Exact dimer ground states of a spin-½ chain with one dimer and a lone spin per cell

Each cell n ∈ ℤ has spins aₙ, bₙ and cₙ of length ½ (ħ = 1), in that order. With Tₙ = aₙ + bₙ,

H = D + λV, D = Σₙ 0.5 Tₙ², V = Σₙ [aₙ·Tₙ₊₁ + cₙ·Tₙ₊₁ + 2 cₙ·Tₙ + 2 bₙ₊₁·Tₙ].

Singlets on these dimers have energy 0. Bracket the range −λ₋ ≤ λ ≤ λ₊ in which no state is lower.

Bounds are rounded outwards (lower ones down, upper ones up), but values after ≈ are rounded to the nearest. Percentages come from the printed bounds.

If C is a spin, or a sum of spins, outside a dimer of total spin T, and has length at most ℓ, then −r T²/2 ≤ C·T ≤ ℓ T²/2, with r = 1 for ℓ = ½ and ℓ + 1 otherwise, the triplet being the worst case. H ≥ 0 as long as each dimer's term in D pays for its terms in λV.

For λ > 0, the terms of V, grouped by dimer, obey (aₙ₋₁ + cₙ₋₁ + cₙ + bₙ₊₁)·Tₙ + (cₙ + bₙ₊₁)·Tₙ ≥ −(3 + 2) Tₙ²/2, so λ₊ ≥ 1/5.

Any state with ⟨λV⟩ < 0 wins once |λ| > ⟨D⟩/|⟨V⟩|. Trial states that gained little or nothing are left out. As a product state that repeats every two cells, couple a₁ with b₂ to a singlet, so that ⟨a₁·b₂⟩ = −3/4; likewise b₁ with c₁; likewise a₂ with c₂. Per cell this has ⟨D⟩ = 3/4 and ⟨V⟩ = −21/8, so λ₊ ≤ 2/7 ≈ 0.2857. The best state of a finite run, with singlets and unpolarized lone spins elsewhere, gives λ₊ ≤ 0.2786 on a₁…c₂ (total spin 0), 0.2650 on c₁…c₃ (½), 0.2564 on a₁…b₃ (0), 0.2512 on c₁…b₄ (½), 0.2476 on c₁…c₄ (1), 0.2449 on a₁…b₄ (½) and 0.2431 on a₁…c₄ (1). Matrix-product states of bond dimension χ give λ₊ ≤ 0.2677/1.1203 ≤ 0.239 (χ = 8), 0.23009/0.97204 ≤ 0.2368 (χ = 16) and 0.23119/0.97757 ≤ 0.2365 (χ = 32). Sharing each term among its copies in a cluster, equally or optimally, gives these lower bounds on λ₊:

best cluster tried of each length | equal shares | optimized | short of 0.2365 by | time
a₁…b₂ | 0.174 | 0.1909 | 19% | 0.02 s
a₁…c₂ | 0.190 | 0.1909 | 19% | 0.03 s
c₁…c₃ | 0.191 | 0.194 | 18% | 0.03 s
a₁…b₃ | 0.170 | 0.218 | 7.8% | 0.06 s
c₁…b₄ | 0.174 | 0.219 | 7.4% | 0.1 s
c₁…c₄ | 0.201 | 0.220 | 7.0% | 0.2 s
a₁…b₄ | 0.183 | 0.2270 | 4.0% | 0.9 s
a₁…c₄ | 0.202 | 0.2272 | 3.9% | 5 s

So 0.2272 ≤ λ₊ ≤ 0.2365. The lower bound comes from the row a₁…c₄, and the upper from the state with χ = 32, by separate certificates that are not printed.

For λ < 0, the terms of −V, grouped by dimer, obey −(aₙ₋₁ + cₙ₋₁ + cₙ + bₙ₊₁)·Tₙ − (cₙ + bₙ₊₁)·Tₙ ≥ −(2 + 1) Tₙ²/2, so λ₋ ≥ 1/3.

As a product state that repeats every cell, point a₁, b₁, c₁ up. Per cell this has ⟨D⟩ = 1 and ⟨V⟩ = 3, so λ₋ ≤ 1/3. So λ₋ = 1/3 exactly.